Certifying the spin gap of a C₁₂H₁₂ hydrocarbon with one hexagon in the Hubbard model

The molecule is C₁₂H₁₂, with the SMILES C=CC1=CC(=C)C(=C)C=C1C=C. Its 12 carbons, numbered in that order, have one π orbital each, and the 12 bonds are 1–2–3–4–5–6, 7–8, 9–10–11–12, 3–10, 5–7 and 7–9. The Hamiltonian is H = −Σ tᵢⱼhᵢⱼ + U Σ nᵢ↑nᵢ↓, where hᵢⱼ = Σσ (c†ᵢσ cⱼσ + h.c.) hops along a bond. The hopping tᵢⱼ is 0.9 on 2–3, 3–10, 4–5, 5–7, 7–9 and 10–11, and 1.1 on the other bonds, with U = 3.

For 12 π electrons in this finite lattice model, E(S) is the lowest energy with total spin S. Which spin lies lowest, and by how much?

Bounds are rounded outwards (lower ones down, upper ones up). Gaps and percentages come from the rounded numbers.

The Hückel levels are ±2.278, ±1.672, ±1.498, ±1.066, ±0.784 and ±0.372, so 12 free electrons close a shell below a gap of 0.744. Atom by atom, the frontier orbitals are (0.23, 0.08, −0.25, −0.35, 0.16, 0.48, −0.16, −0.48, 0.35, 0.25, −0.08, −0.23) at −0.372 and (0.23, −0.08, −0.25, 0.35, 0.16, −0.48, 0.16, −0.48, 0.35, −0.25, −0.08, 0.23) at 0.372. Atoms 1, 3, 5, 8, 9 and 11 form one sublattice, against six in the other, so Lieb's theorem gives S = 0, but not the size of the gap. The table has the first four of the seven possible spins.

S | multiplets | free electrons | E(S) ≤ (Lanczos vector)
0 | 226,512 | −15.34 | −8.577
1 | 382,239 | −14.60 | −8.076
2 | 196,625 | −13.03 | −7.137
3 | 44,044 | −10.90 | −5.955

The trial states suggest Δ = E(1) − E(0) ≈ 0.501, but a positive lower bound on Δ needs a lower bound on E(1) above −8.577. We minimize ⟨H⟩ over moments for which ⟨A†B⟩ is a positive semidefinite matrix, and verify the dual solution in interval arithmetic. The sector enters as ⟨A†Z⟩ = 0 for Z = Σnᵢ − 12 and the total Sᶻ − S and S⁺, which annihilate a multiplet's top state. Moments are averaged over particle–hole conjugation and the symmetry (1↔12, 2↔11, 3↔10, 4↔9, 5↔7, 6↔8). Rung 0 draws A and B from 1, cᵢσ, nᵢ, nᵢ↑nᵢ↓, cᵢ↑cᵢ↓ and the spins Sᵢ, and each later rung adds a family, all together with adjoints, spin-rotated images and i ↔ j.

rung | added | moments | seconds | E(0) ≥ | E(1) ≥ | Δ ≥ | Δ ≤
0 | – | 171 and 294 | 0.2 | −15.340 | −14.597 | −6.020 | 7.264
1 | nᵢ↓cᵢ↑ on the 12 atoms | 222 and 396 | 0.3 | −9.264 | −8.873 | −0.296 | 1.188
2 | Sᶻᵢcⱼ↑ + S⁻ᵢcⱼ↓ on the 12 bonds | 405 and 781 | 1 | −8.850 | −8.422 | 0.155 | 0.774
3 | Sᶻᵢcₖ↑ + S⁻ᵢcₖ↓ on the 16 pairs i, k two bonds apart | 844 and 1688 | 6.0 | −8.709 | −8.331 | 0.246 | 0.633
4 | c†ᵢσ cⱼσ′ and cᵢσ cⱼσ′ on the 12 bonds | 1072 and 2176 | 10 | −8.703 | −8.318 | 0.259 | 0.627
5 | nᵢcⱼ↑ on the 12 bonds | 1467 and 3009 | 28 | −8.695 | −8.289 | 0.288 | 0.619
6 | c†ⱼ↓cᵢ↑cᵢ↓ on the 12 bonds | 1962 and 4042 | 57 | −8.660 | −8.240 | 0.337 | 0.584

Rung 2 is the first to prove Δ > 0, and the last bracket is 49% as wide as the expected gap. For the other spins, rung 1 without the condition on S⁺ gives E(S) ≥ −7.958 for all S ≥ 2. So the ground state is a singlet, and these bounds put every other spin at least 0.337 higher. The differences of each rung's two lower bounds, 0.391, 0.428, 0.378, 0.385, 0.406 and 0.420 from rung 1 on, are only estimates. At rung 4, a rotation-invariant mixture with only ⟨S²⟩ ≥ 2 has 1072 moments and gives E(1) ≥ −8.689, a loss of 0.371. Keeping Sᶻ = 1 but dropping the condition on S⁺ gives −8.318, with no loss at these digits.

Some uncertified moments at rung 6, beside the symmetry-averaged trial states', are:

moment | S = 0, optimum | S = 0, trial | S = 1, optimum | S = 1, trial
⟨Sᶻ₁⟩ | 0.000 | 0.000 | 0.070 | 0.051
⟨Sᶻ₂⟩ | 0.000 | 0.000 | −0.002 | −0.013
⟨Sᶻ₃⟩ | 0.000 | 0.000 | 0.054 | 0.054
⟨Sᶻ₄⟩ | 0.000 | 0.000 | 0.122 | 0.126
⟨Sᶻ₅⟩ | 0.000 | 0.000 | −0.004 | −0.012
⟨Sᶻ₆⟩ | 0.000 | 0.000 | 0.261 | 0.294
⟨h₁₂⟩ | 1.559 | 1.577 | 1.472 | 1.534
⟨h₂₃⟩ | 0.640 | 0.610 | 0.730 | 0.669
⟨h₃₄⟩ | 1.375 | 1.425 | 1.103 | 1.103
⟨h₃,₁₀⟩ | 0.709 | 0.658 | 0.890 | 0.929
⟨h₄₅⟩ | 0.739 | 0.678 | 0.935 | 0.952
⟨h₅₆⟩ | 1.405 | 1.456 | 1.104 | 1.077
⟨h₅₇⟩ | 0.650 | 0.622 | 0.773 | 0.783
electrons per orbital at −0.784 | 1.800 | 1.807 | 1.713 | 1.766
electrons per orbital at −0.372 | 1.646 | 1.710 | 1.156 | 1.099
electrons per orbital at 0.372 | 0.354 | 0.290 | 0.844 | 0.901
electrons per orbital at 0.784 | 0.200 | 0.193 | 0.287 | 0.234

For other values of U the first rungs give these lower bounds on Δ.

U | E(0) ≤ | E(1) ≤ | difference | rung 1 | rung 2 | rung 3 | rung 4
1 | −12.596 | −11.971 | 0.625 | 0.427 | 0.535 | 0.563 | 0.567
2 | −10.355 | −9.802 | 0.553 | 0.026 | 0.325 | 0.384 | 0.394
4 | −7.197 | −6.744 | 0.453 | −0.511 | 0.028 | 0.153 | 0.166
8 | −4.158 | −3.868 | 0.290 | −0.690 | −0.143 | 0.043 | 0.046
16 | −2.175 | −2.020 | 0.155 | −0.472 | −0.113 | 0.031 | 0.032